OHe⁹⁺ at a bond length of 0.25: a two-sided bound from Temple's inequality, and the terms that raise the lower bound

An electron moves around two fixed nuclei on the z axis: A, of charge 8, at z = −0.125, and B, of charge 2, at z = 0.125. Its distances are a from A and b from B. E is the ground-state energy. In atomic units, without the constant Coulomb energy between A and B,
  H = −∇²/2 + V, with V = −8/a − 2/b.
The task is to bound E from both sides, without a basis set. Proved bounds are rounded outwards at each step, starting from unrounded values. The window and the final percentages come from the printed energies, and a number after “at most” is rounded up.

Use the prolate spheroidal coordinates λ = 4(a + b) and μ = 4(a − b), and let p = λ² − μ², so that λ ≥ 1, −1 ≤ μ ≤ 1 and V = 48μ/p − 80λ/p. The lowest state is unique and has no nodes, so it is a function of λ and μ. With Δ = ∇²,
  |∇λ|² = 64(λ² − 1)/p, |∇μ|² = 64(1 − μ²)/p, ∇λ·∇μ = 0, Δλ = 128λ/p, Δμ = −128μ/p.

Let E₁ be the next level among states of this form, or the start of their continuum if there is none. On these states (H − E)(H − E₁) ≥ 0, as no level lies between. For a trial state with mean ⟨H⟩ < E₁ and variance σ² = ⟨H²⟩ − ⟨H⟩², that gives
  ⟨H⟩ − σ²/(E₁ − ⟨H⟩) ≤ E ≤ ⟨H⟩ (Temple's inequality).
E₁ may be replaced by a proved lower bound that is still above ⟨H⟩, but not by a variational estimate, which is too high. So first bound E₁ from below.

Give the nuclei shares κ₁ and κ₂ of the kinetic energy, with κ₁ + κ₂ = 1. The two parts are hydrogen-like, with levels −32/(κ₁n²) and −2/(κ₂n²) for n ≥ 1. At the best split, these add up to −(8/n₁ + 2/n₂)²/2. By Weyl's inequality, n₁ = n₂ = 1 bounds the lowest level, and n₁ = 2, n₂ = 1 the second. This proves E₁ ≥ −18.

That argument ignores how much the two nuclei's lowest orbitals overlap. The Birman–Schwinger principle uses it. Let T = (k² − ∇²)/2. The eigenvalues of T⁻¹(1/a) are 1/(kn) for n ≥ 1, and the largest belongs to the Sturmian exp(−ka). So in the inner product ⟨f|T|g⟩,
  kT⁻¹(8/a + 2/b) ≤ 5 + (8Π₁ + 2Π₂)/2,
where Π₁ and Π₂ project on the two nuclei's Sturmians. Their overlap is O = (1 + w) exp(−w), with w = 0.25k, so the second largest eigenvalue of 8Π₁ + 2Π₂ is Λ = 5 − √(9 + 16O²). At most one level lies below −k²/2 if 5 + Λ/2 ≤ k. Iterate, working from unrounded values and rounding k up:
  k | O | Λ | 5 + Λ/2
  6 | 0.5578 | 1.2612 | 5.6306
  5.64 | 0.5884 | 1.1870 | 5.5935
  5.6 | 0.5918 | 1.1784 | 5.5892
  5.59 | 0.5927 | 1.1763 | 5.5882
The condition holds at k = 5.59, which proves E₁ ≥ −15.7.

The better of these is E₁ ≥ −15.7. Now take ψ = P exp(−S). For any function g,
  H(g exp(−S)) = (Wg + ∇S·∇g − Δg/2) exp(−S), with W = V + ΔS/2 − |∇S|²/2.
The variance is the mean square of Hψ/ψ − ⟨H⟩, the deviation of the local energy. Each round shows how much of it lies in a few regions, but chooses its term by scanning a fixed list of 17 terms for P and 3 for S. A constant in a denominator is tried at two values, and the better is used. Terms are ranked by the lower bound that they give. The best term, one of the next four, the one with the lowest ⟨H⟩ and a few drawn at random are shortlisted and optimized more thoroughly, and the best of them is kept. A large variational calculation, which is no part of the proof, is done first to set the regions and the constants, to measure gains and to judge when to stop.
The tables below are only computed. Those of the shortlists use unrounded values, and leave out near-ties with the best. For each state that is kept, P is optimized again after S is rounded, and ⟨H⟩ and σ² are enclosed by quadrature with rigorous error bounds.

Start with S = 1.07λ + 0.92μ and P = 1. The local energy is
  W = −36.6368(λ² − 1)/p − 27.0848(1 − μ²)/p − 11.52λ/p − 10.88μ/p,
so its mean and variance follow from those of its terms, which are shown rounded:
  term | mean | covariances with the terms so far
  (λ² − 1)/p | 0.71282 | 0.06040
  (1 − μ²)/p | 0.28718 | −0.06040, 0.06040
  λ/p | 0.76272 | −0.0558, 0.0558, 0.2842
  μ/p | −0.26421 | 0.0154, −0.0154, −0.2364, 0.2763
Then ⟨H⟩ ≈ −39.8056 and σ² ≤ 7.60. Temple's correction is at most 7.60/24.1 ≤ 0.316, which proves −40.122 ≤ E ≤ −39.805.

Round 1. Of five regions, which may overlap, those with the most variance are:
  region | probability | share of σ² | mean deviation there
  a < 0.06 | 8% | 6% | 0.8
  b < 0.1 | 2% | 74% | −12
  μ > 0.3 | 7% | 83% | −5.4
With S = αλ + βμ, some shortlisted terms for P have these values of ∇S·∇g − Δg/2:
  g = μ: (64β(1 − μ²) + 64μ)/p
  g = μ²: (64(3μ² − 1) + 128β(μ − μ³))/p
  g = μ⁴: (128(5μ⁴ − 3μ²) + 256β(μ³ − μ⁵))/p
With all the parameters optimized again for each shortlisted term:
  term | its coefficient | ⟨H⟩ | σ² | lower bound
  μ in P | no gain (meaning under about 1% of what is left to gain)
  μ² in P | 0.084 | −39.86163 | 0.878 | −39.8980
  μ⁴ in S | −0.026 | −39.84511 | 4.37 | −40.026
  μ⁴ in P | 0.027 | −39.84559 | 4.32 | −40.025
Keep μ² in P. Rounded, S = 1.063λ + 0.8μ and P = 1 + 0.08μ².
Then ⟨H⟩ ≈ −39.86190 and σ² ≤ 0.887. Temple's correction is at most 0.887/24.1 ≤ 0.0369, which proves −39.8989 ≤ E ≤ −39.8619.

Round 2. Of five regions, which may overlap, those with the most variance are:
  region | probability | share of σ² | mean deviation there
  b < 0.1 | 2% | 38% | within ±0.05
  λ > 2.97 | 9% | 12% | 1.1
  μ > 0.3 | 9% | 42% | 0.4
With S = αλ + βμ, some shortlisted terms for P have these values of ∇S·∇g − Δg/2:
  g = μ³: (192(2μ³ − μ) + 192β(μ² − μ⁴))/p
  g = 1/(3 + λ): (64α(1 − λ²)/(3 + λ)² + 64λ/(3 + λ)² + 64(1 − λ²)/(3 + λ)³)/p
  g = 1/λ: (64/λ³ + 64α/λ² − 64α)/p
  g = λ: (64α(λ² − 1) − 64λ)/p
With all the parameters optimized again for each shortlisted term:
  term | its coefficient | ⟨H⟩ | σ² | lower bound
  μ³ in P | 0.022 | −39.86443 | 0.307 | −39.8771
  1/(3 + λ) in P | −0.75 | −39.86637 | 0.633 | −39.8926
  1/λ in P | −0.029 | −39.86642 | 0.644 | −39.8931
  λ in P | 0.18 | −39.86473 | 0.703 | −39.8938
  μ in P | −0.24 | −39.86436 | 0.280 | −39.8760
Keep μ in P, although 1/λ in P gives a lower ⟨H⟩. Rounded, S = 1.062λ + 0.58μ and P = 1 + 0.125μ² − 0.24μ.
Then ⟨H⟩ ≈ −39.86451 and σ² ≤ 0.279. Temple's correction is at most 0.279/24.1 ≤ 0.0116, which proves −39.8762 ≤ E ≤ −39.8645.

Round 3. Of five regions, which may overlap, those with the most variance are:
  region | probability | share of σ² | mean deviation there
  a < 0.06 | 7% | 14% | −0.19
  λ > 2.97 | 9% | 42% | 1.1
  μ < −0.94 | 8% | 16% | −0.18
With S = αλ + βμ, some shortlisted terms for P have these values of ∇S·∇g − Δg/2:
  g = μ/λ: (64μ/λ³ + 64αμ/λ² + 64β/λ + 64μ/λ − 64αμ − 64βμ²/λ)/p
  g = 1/(1 + λ): (64α(1 − λ²)/(1 + λ)² + 64λ/(1 + λ)² + 64(1 − λ²)/(1 + λ)³)/p
  g = λ²: (64(1 − 3λ²) + 128α(λ³ − λ))/p
With all the parameters optimized again for each shortlisted term:
  term | its coefficient | ⟨H⟩ | σ² | lower bound
  μ/λ in P | 0.016 | −39.865583 | 0.219 | −39.87464
  1/(1 + λ) in P | −0.15 | −39.869184 | 0.0641 | −39.87184
  λ in P | −0.042 | −39.864174 | 0.278 | −39.87569
  λ² in P | −0.0083 | −39.868528 | 0.0890 | −39.87221
  μ³ in S | 0.012 | −39.864207 | 0.269 | −39.87533
Keep 1/(1 + λ) in P. Rounded, S = 1.088λ + 0.59μ and P = 1 + 0.114μ² − 0.21μ − 0.145/(1 + λ).
Then ⟨H⟩ ≈ −39.869134 and σ² ≤ 0.0662. Temple's correction is at most 0.0662/24.1 ≤ 0.00275, which proves −39.87189 ≤ E ≤ −39.86913.

Round 4. Of five regions, which may overlap, those with the most variance are:
  region | probability | share of σ² | mean deviation there
  b < 0.1 | 2% | 25% | 0.41
  μ < −0.94 | 8% | 16% | −0.30
  μ > 0.3 | 9% | 46% | 0.44
With S = αλ + βμ, some shortlisted terms for P have these values of ∇S·∇g − Δg/2:
  g = μ²/λ: (−64/λ + 64μ²/λ³ + 64αμ²/λ² + 128βμ/λ + 192μ²/λ − 64αμ² − 128βμ³/λ)/p
  g = λμ⁴: (192λ(3μ⁴ − 2μ²) + 256βλ(μ³ − μ⁵) + 64αμ⁴(λ² − 1))/p
With all the parameters optimized again for each shortlisted term:
  term | its coefficient | ⟨H⟩ | σ² | lower bound
  μ²/λ in P | −0.0042 | −39.869344 | 0.0576 | −39.87173
  λμ⁴ in P | 0.0042 | −39.869387 | 0.0341 | −39.87080
  λ in P | −0.030 | −39.869880 | 0.0368 | −39.87140
  μ⁴ in S | −0.0035 | −39.869103 | 0.0476 | −39.87107
  μ³ in P | 0.0077 | −39.869548 | 0.0515 | −39.87168
  λ² in P | −0.0043 | −39.869913 | 0.0363 | −39.87141
Keep λμ⁴ in P, although λ² in P gives a lower ⟨H⟩. Rounded, S = 1.09λ + 0.566μ and P = 1 + 0.115μ² − 0.234μ − 0.1495/(1 + λ) + 0.00422λμ⁴.
Then ⟨H⟩ ≈ −39.869341 and σ² ≤ 0.0358. Temple's correction is at most 0.0358/24.1 ≤ 0.00149, which proves −39.87084 ≤ E ≤ −39.86934.

Round 5. Of five regions, which may overlap, those with the most variance are:
  region | probability | share of σ² | mean deviation there
  b < 0.1 | 2% | 14% | 0.23
  λ > 2.97 | 9% | 21% | 0.25
  μ > 0.3 | 9% | 40% | 0.32
With S = αλ + βμ, some shortlisted terms for P have these values of ∇S·∇g − Δg/2:
  g = λ³: (192(λ − 2λ³) + 192α(λ⁴ − λ²))/p
  g = μ⁶: (192(7μ⁶ − 5μ⁴) + 384β(μ⁵ − μ⁷))/p
With all the parameters optimized again for each shortlisted term:
  term | its coefficient | ⟨H⟩ | σ² | lower bound
  μ/λ in P | 0.0080 | −39.8699247 | 0.0117 | −39.870410
  λ² in P | −0.0034 | −39.8699773 | 0.0136 | −39.870540
  λ³ in P | −0.00038 | −39.8697843 | 0.0214 | −39.870671
  μ⁶ in P | 0.00037 | −39.8693702 | 0.0344 | −39.870792
  λ in P | −0.021 | −39.8698985 | 0.0167 | −39.870588
Keep μ/λ in P, although λ² in P gives a lower ⟨H⟩. Rounded, S = 1.09λ + 0.57μ and P = 1 + 0.115μ² − 0.243μ − 0.138/(1 + λ) + 0.004λμ⁴ + 0.008μ/λ.
Then ⟨H⟩ ≈ −39.8698970 and σ² ≤ 0.0126. Temple's correction is at most 0.0126/24.1 ≤ 5.23×10⁻⁴, which proves −39.870420 ≤ E ≤ −39.869896.
Only five rounds were planned, so stop here.

The window is 5.2×10⁻⁴ wide, at most 1.4×10⁻⁵ of the binding energy below the continuum at 0. The large variational calculation gives E ≈ −39.870148 and E₁ ≤ −13.3 (computed). So 52% of the window lies below E, and a better bound on E₁ could cut Temple's correction by at most 10%.